The Hartree–Fock weight in HBF⁻, from energy moments

HBF⁻ lies in the yz plane, with z pointing from B to F and H on the +y side. It has B–H = 1.32 Å, B–F = 1.39 Å and ∠HBF = 102°. Ĥ is the Coulomb Hamiltonian of 12 electrons (4 more are frozen) in 9 orbitals: 3a′² 4a′² 5a′² 1a″² 6a′² 7a′² of Hartree–Fock (RHF) in aug-cc-pVDZ, and the 3 virtual combinations closest to the STO-3G space. Its rounded integrals define a finite-basis problem, not the continuum one. Energies are in mEh, with totals counted from E(RHF) = −124.660 Eh. The Fock levels are 3a′ −1373 (88% on F), 4a′ −541 (77% on F), 5a′ −454 (88% on F), 1a″ −433 (94% on F), 6a′ −293 (46% on H), 7a′ −33 (83% on B), 2a″ 464 (94% on B), 8a′ 766 (71% on B) and 9a′ 849 (66% on B). Percentages are uncertified weights of orbitals on atoms and, below, of vectors in excitations i → a of the RHF determinant (only the largest are listed).

ψ is the lowest of 1316 ¹A′ states (in Cs), with energy E₀. Bound w = |⟨Φ|ψ⟩|², for the RHF determinant Φ, from its Lanczos coefficients a_k (diagonal) and b_k, which encode its energy moments, and a sharp floor under the second level. Bounds are rounded outwards. Widths are taken from the printed bounds; other table entries, intermediate steps and diagnostics use unrounded values.

As exceptions, (V/D)², the share of the variance and the share of the slack come from the printed numbers.

The second ¹A′ level (89% 7a′² → 2a″²), rounded down, is β = 390. A verified Cholesky factorization of Ĥ − β plus a rank-one term proves that only ψ lies below it (this step needs the whole matrix, and is not timed below). So w is Φ's whole weight below 390. These are the heaviest excitations in ψ, each with the norm V and mean energy D of its part of ĤΦ, and the first-order weight (V/D)² (all uncertified):
excitation | coupling V | energy D | (V/D)² | weight in ψ
7a′² → 2a″² | 38 | 447 | 0.0072 | 0.0050
6a′ 7a′ → 2a″² | 34 | 677 | 0.0025 | 0.0029
6a′ 7a′ → 8a′ 9a′ | 57 | 1331 | 0.0018 | 0.0021
6a′² → 8a′² | 67 | 1510 | 0.0020 | 0.0019
7a′² → 8a′² | 50 | 1051 | 0.0023 | 0.0018

Their V² make up 17% of the variance, b₁² = 273.87². With a₁ = 0, Cantelli's inequality gives w ≥ 390²/(390² + 273.87²) ≈ 0.669. Next, a₂ = 2060.09, so the Ritz values are 1030.045 ∓ √(1030.045² + 273.87²) = −35.79 and 2095.88. As E₀ is below the first, averaging (Ĥ − 2095.88)² in Φ gives w ≤ (273.87² + 2095.88²)/2131.67² ≈ 0.984 (Gauss). For the other side, the pivots of the Lanczos matrix minus β start from d₁ = −390, with d₂ = 2060.09 − 390 + 273.87²/390 = 1862.4. Closing the chain with a* = β + b₂²/d₂ = 390 + 1013.55²/1862.4 = 941.6 makes β an eigenvalue, with the levels −67.6, 390 and 2679.3 (Gauss–Radau) and the lowest eigenvector (1, −0.2468, 0.2479). No spectrum with these moments has less weight below β (Chebyshev–Markov–Stieltjes), so w ≥ 1/(1 + 0.2468² + 0.2479²) ≈ 0.890.

Repeating this for 10 steps (15 ms to find a_k and b_k), the lowest levels also enclose E₀ (Lehmann, Ritz). The last column uses the uncertified w = 0.96526:
k | a_k | b_k | d_k | a* | E₀ ≥ | E₀ ≤ | w ≥ | w ≤ | width/(1 − w)
1 | 0 | 274 | −390 | 198 | −192.4 | 0 | 0.669 | 1 | 9.5
2 | 2060 | 1014 | 1862 | 942 | −67.6 | −35.7 | 0.890 | 0.984 | 2.7
3 | 3284 | 1735 | 2343 | 1675 | −51.2 | −41.8 | 0.940 | 0.976 | 1.0
4 | 4742 | 2618 | 3067 | 2624 | −47.3 | −43.5 | 0.955 | 0.972 | 0.49
5 | 5843 | 3236 | 3219 | 3642 | −46.1 | −44.3 | 0.9602 | 0.9694 | 0.26
6 | 7226 | 3565 | 3584 | 3936 | −45.63 | −44.72 | 0.9625 | 0.9678 | 0.15
7 | 7775 | 3353 | 3839 | 3318 | −45.37 | −44.94 | 0.9639 | 0.9668 | 0.083
8 | 6819 | 3705 | 3501 | 4310 | −45.28 | −45.05 | 0.9645 | 0.9662 | 0.049
9 | 7863 | 3544 | 3553 | 3926 | −45.23 | −45.11 | 0.96488 | 0.96577 | 0.026
10 | 7223 | 3207 | 3297 | 3509 | −45.202 | −45.148 | 0.96506 | 0.96553 | 0.014

At k = 3, 70% of the slack is in the lower bound, whose spectrum puts 0.045 at 390. The true second level has 0.0030, and the heaviest excited levels have 0.0030 at 391 (89% 7a′² → 2a″²), 0.0025 at 599 (68% 6a′ 7a′ → 2a″²) and 0.0019 at 1187 (10% 5a′ 7a′ → 8a′²), uncertified. Lowering β to 172 or 42 would leave w ≥ 0.864 or 0.552. Knowing E₀ = −45.18 would give Eckart's w ≥ 390/435.18 ≈ 0.896, and Gordon's w ≤ 1/(1 + (45.18/273.87)²) ≈ 0.974, and then [0.953, 0.969] at k = 2, [0.9620, 0.9669] at k = 3 and [0.9639, 0.9661] at k = 4.

Varying B–F, with new orbitals each time:
B–F | b₁ | a₂ | b₂ | β | w ≥ (Cantelli) | w at k = 2 | w later | heaviest excitation
1.20 Å | 297 | 2500 | 1185 | 451 | 0.698 | [0.907, 0.987] | [0.9690, 0.9730] at k = 6 | 0.33% 6a′² → 8a′²
1.39 Å | 274 | 2060 | 1014 | 390 | 0.669 | [0.890, 0.984] | [0.9639, 0.9668] at k = 7 | 0.50% 7a′² → 2a″²
1.60 Å | 250 | 1700 | 861 | 324 | 0.626 | [0.869, 0.980] | [0.9574, 0.9611] at k = 7 | 0.71% 7a′² → 2a″²
1.90 Å | 222 | 1391 | 690 | 224 | 0.503 | [0.825, 0.977] | [0.9522, 0.9556] at k = 8 | 0.95% 7a′² → 2a″²
2.20 Å | 205 | 1219 | 562 | 173 | 0.415 | [0.802, 0.974] | [0.9493, 0.9531] at k = 8 | 1.1% 7a′² → 2a″²

So w falls at each step up to 1.90 Å.